An electron in a nanocrystal of cubic symmetry with 14 facets

In nm, the crystal is cut out by x ≤ 5 and x + y + z ≤ 6, with their images under every permutation and sign change of x, y and z. Bound the lowest eigenvalue λ of the continuum −∇² with hard walls, and the confinement energy 38.1λ/m meV for an effective mass of m = 0.13 electron masses.

Bounds are rounded outwards (lower ones down, upper ones up). Gaps, percentages and energies in meV come from the printed bounds.

facet | copies | corners | area | distance from (0, 0, 0) | copies×area/distance
x = 5 | 6 | (5, 0, −1), (5, 1, 0), (5, 0, 1), (5, −1, 0) | 2 | 5 | 12/5
x + y + z = 6 | 8 | (5, 0, 1), (5, 1, 0), (1, 5, 0), (0, 5, 1), (0, 1, 5), (1, 0, 5) | 33√3/2 | 2√3 | 66

The volume is 20 + 264 = 284, and a ball of that volume has a lower level (Faber–Krahn), so λ ≥ 0.5935. A trial state that is constant on scaled copies of the surface gives λ ≤ π²Σ(area/distance)/(3×volume) ≈ π²×68.400/(3×284.00), at most 0.7924.

The section at height z or −z has the area S = 68 − 16z − 2z² for 0 ≤ z ≤ 1 and 72 − 24z + 2z² for 1 ≤ z ≤ 5. By Faber–Krahn in the plane it costs at least V = (2.4048255…)²π/S, so the lowest level of −f″ + Vf is a lower bound. With each slab's least V, integrate −f″ + Vf = 0.54f downwards from f(5) = 0:

down to z | largest S | V ≥ | −f′/f
4.75 | 3.125 | 5.81 | 4.43
4.5 | 4.500 | 4.03 | 2.58
4.25 | 6.125 | 2.96 | 1.95
4 | 8.000 | 2.27 | 1.61
3.75 | 10.13 | 1.79 | 1.38
3.5 | 12.50 | 1.45 | 1.20
3.25 | 15.13 | 1.20 | 1.05
3 | 18.00 | 1.00 | 0.923
2.75 | 21.125 | 0.860 | 0.816
2.5 | 24.50 | 0.741 | 0.720
2.25 | 28.13 | 0.645 | 0.632
2 | 32.00 | 0.567 | 0.552
1.75 | 36.13 | 0.502 | 0.477
1.5 | 40.50 | 0.448 | 0.405
1.25 | 45.13 | 0.402 | 0.336
1 | 50.00 | 0.363 | 0.269
0.75 | 54.88 | 0.331 | 0.203
0.5 | 59.50 | 0.305 | 0.137
0.25 | 63.88 | 0.284 | 0.070
0 | 68.00 | 0.267 | 0.0016

With no node and f still growing at the middle, λ ≥ 0.54. Among states even under x → −x, y → −y and z → −z, Liu's Crouzeix–Raviart bound (7479 faces) puts the first two levels above 0.624 and 1.68. Given the second, Lehmann–Goerisch turns each Ritz upper bound into a lower one, here with polynomials on 63 tetrahedra:

degree | functions | lower | upper | gap/upper | time
2 | 97 | 0.6530 | 0.6610 | 1.2% | 10 ms
3 | 312 | 0.65594 | 0.65617 | 0.035% | 30 ms
4 | 722 | 0.656022 | 0.656052 | 0.0046% | 60 ms
6 | 2379 | 0.6560347 | 0.6560374 | 0.00041% | 0.3 s

With 0.6560347 ≤ λ ≤ 0.6560374, the energy is 192.268 to 192.270 meV, of which Faber–Krahn proves 90% and the slices 82%. The lowest level that is odd under x → −x lies in [1.31986, 1.31999], by the same method, so it is 194.55 to 194.59 meV higher.